Moment hierarchy for the mixed-field Ising antiferromagnet on the triangle-decorated martini lattice, J = (1, 1, 1, 1, 1), g = 2, h = 0.5

Spins 1/2 with Pauli matrices X, Y, Z sit on the infinite martini lattice with an extra site joined to both ends of every bond. Its 2D cell has ten sites (A1 to A3, B, C1 to C3, D1 to D3), and B(0,−1) is B shifted by (0,−1) cells. Each cell's 18 bonds form five symmetry classes:
class 1, J₁ = 1: A1–A2, A1–A3, A2–A3 (original bonds, making triangles)
class 2, J₂ = 1: A1–C1, A1–C3, A2–C1, A2–C2, A3–C2, A3–C3 (making hexagons)
class 3, J₃ = 1: A1–B(0,−1), A2–B, A3–B(−1,0) (original bonds, making three-arm stars)
class 4, J₄ = 1: A1–D3(0,−1), A2–D1, A3–D2 (making dimers)
class 5, J₅ = 1: B–D1, B–D2(1,0), B–D3 (making three-arm stars)
H = Σ J ZᵢZⱼ − h Σ Xᵢ − g Σ Zᵢ counts each bond once, with g = 2 and h = 0.5. Bound the ground-state energy per site, e.

Bounds and proved ranges are rounded outwards (lower ends down, upper ends up). Gaps and percentages come from the printed numbers.

Let z₁, z₂, z₃, z₄, z₅ be the means of ⟨ZZ⟩ over each class, x(A), x(B), x(C), x(D) those of ⟨X⟩ over each letter's sites and m(A), m(B), m(C), m(D) those of ⟨Z⟩ over each letter's sites. Then e = 0.3 z₁ + 0.6 z₂ + 0.3 z₃ + 0.3 z₄ + 0.3 z₅ − 0.15 x(A) − 0.05 x(B) − 0.15 x(C) − 0.15 x(D) − 0.6 m(A) − 0.2 m(B) − 0.6 m(C) − 0.6 m(D). A site's X term anticommutes with its half of its bonds plus its Z term, of norm 5 at an A site, 5 at a B site, 3 at a C site and 3 at a D site. Their squares add, so e ≥ −(3/10)√(0.5² + 5²) − (1/10)√(0.5² + 5²) − (3/10)√(0.5² + 3²) − (3/10)√(0.5² + 3²) ≥ −3.8349.

Any state bounds e from above. These repeat a unit along the given cell vectors, perhaps with commuting or disjoint gates on top, so that interval arithmetic can evaluate them on the infinite lattice.
optimized unit | repeated by | e ≤
20 unentangled spins | (1,0) (1,−2) | −1.6873
20 spins with 36 commuting gates exp(−iθSᶻSᶻ), one a bond, in local axes | (1,0) (1,−2) | −1.6949
one 11-site and one 9-site cluster | (1,0) (1,−2) | −1.6967
one 11-site and one 9-site cluster joined by three 4-site gates | (1,0) (1,−2) | −1.6971

The matrix ⟨P†Q⟩ over any list of operators is positive semidefinite in every state. A ground state averaged over symmetries keeps its energy, so entries can be equated under translations and 6 point operations, and many vanish or coincide by spin symmetries and time reversal. Optimizing over the remaining entries, or moments, is a semidefinite program, whose dual certificate is verified in interval arithmetic. Lists are centred on A1, B, C1 and D1, with 1 included, and reach is the sum of an operator's sites' distances from the centre, in bonds. For example, with A1, A2, C1, B(0,−1) as sites 0 to 3, the matrix's real part includes
P \ Q | Z₀ | Z₁ | Z₂ | Z₃ | iY₀
Z₀ | 1 | z₁ | z₂ | z₃ | x(A)
Z₁ | z₁ | 1 | z₂ | ⟨Z₁Z₃⟩ | 0
Z₂ | z₂ | z₂ | 1 | ⟨Z₂Z₃⟩ | 0
Z₃ | z₃ | ⟨Z₁Z₃⟩ | ⟨Z₂Z₃⟩ | 1 | 0
iY₀ | x(A) | 0 | 0 | 0 | 1

rung | operators added (how many at each centre) | moments | e ≥ | relative gap to −1.6971 | seconds
1 | X, Y, Z to reach 1 (21+21+9+9); H's own bond strings to reach 1 (6+6+2+2) | 107 | −1.7550 | 3.4% | <0.1
2 | X, Y, Z to reach 2 (48+57+30+33); H's own bond strings to reach 4 (24+30+15+16) | 572 | −1.7392 | 2.5% | 0.2
3 | other Pauli strings on bonds to reach 1 (48+48+16+16) | 1319 | −1.7275 | 1.8% | 0.9
4 | X, Y, Z to reach 3 (96+102+60+72); H's own bond strings to reach 6 (50+54+30+38); other Pauli strings on bonds to reach 2 (80+72+24+24) | 3863 | −1.7269 | 1.8% | 15

Starting from rung 3's −1.7275, each group of operators is either dropped or extended by one shell, and the extensions' gains were used to choose rung 4:
operators | e ≥ if dropped | next reach (how many) | moments | e ≥ if extended
X, Y, Z | −1.7297 | 3 (96+102+60+72) | 2397 | −1.7273
H's own bond strings | −1.7382 | 5 (40+48+25+30) | 1763 | −1.7274
other Pauli strings on bonds | −1.7392 | 2 (80+72+24+24) | 1931 | −1.7273
Dropping other Pauli strings on bonds costs most, 0.0117 or 38% of that rung's gap.

Rung 4 raises the −3.8349 found by hand to −1.7269, with a separate certificate that isn't printed. So −1.7269 ≤ e ≤ −1.6971, which is 0.0098 to 0.0396 below the unentangled state's −1.6873. Diagonalizing 10 sites with periods (1,0) (0,1) gives an uncertified −1.5892, which the upper bound rules out for the infinite lattice. Minimizing and maximizing a mean under rung 3 and e ≤ −1.6971 bounds it too.
symmetry-averaged mean | rung 4, uncertified | best trial state | proved range
z₁ | −0.311 | −0.316 | −0.334 to −0.120
z₂ | −0.315 | −0.182 | −0.425 to −0.076
z₃ | −0.928 | −0.824 | not run
z₄ | −0.307 | −0.122 | not run
z₅ | 0.293 | −0.010 | not run
x(A) | 0.288 | 0.400 | not run
x(B) | 0.245 | 0.216 | not run
x(C) | 0.211 | 0.295 | not run
x(D) | 0.247 | 0.237 | not run
m(A) | −0.314 | −0.123 | not run
m(B) | 0.304 | −0.007 | not run
m(C) | 0.974 | 0.915 | not run
m(D) | 0.968 | 0.971 | ≥ 0.833
ZZ on A1–C2 (2 steps) | −0.295 | not run | −0.443 to 0.189
ZZ on A1–A2(0,−1) (2 steps) | 0.911 | not run | ≥ 0.421
ZZ on A1–C2(0,−1) (3 steps) | −0.312 | not run | −0.506 to 0.002
ZZ on A1–A2(−1,0) (3 steps) | −0.306 | not run | not run
ZZ on A1–A1(1,0) (4 steps) | −0.304 | not run | not run

At other values of g, rung 3 and a state with commuting gates, its repeating unit and angles chosen afresh for each row, give these bounds, beside some of the rung's uncertified means:
g | e ≥ | e ≤ | relative gap | m(A) | m(B) | m(C) | m(D) | ZZ on A1–C2
0.5 | −1.0234 | −1.0020 | 2.1% | −0.26 | −0.01 | 0.69 | 0.73 | −0.004
1 | −1.2305 | −1.2046 | 2.2% | −0.33 | 0.20 | 0.90 | 0.89 | −0.24
1.5 | −1.4723 | −1.4382 | 2.4% | −0.33 | 0.28 | 0.95 | 0.95 | −0.29
2.5 | −1.9903 | −1.9706 | 1.0% | −0.28 | 0.30 | 0.98 | 0.98 | −0.27
3 | −2.2677 | −2.2602 | 0.33% | 0.18 | −0.21 | 0.97 | 0.99 | 0.20
4 | −2.9143 | −2.8773 | 1.3% | 0.32 | −0.30 | 0.99 | 0.99 | 0.33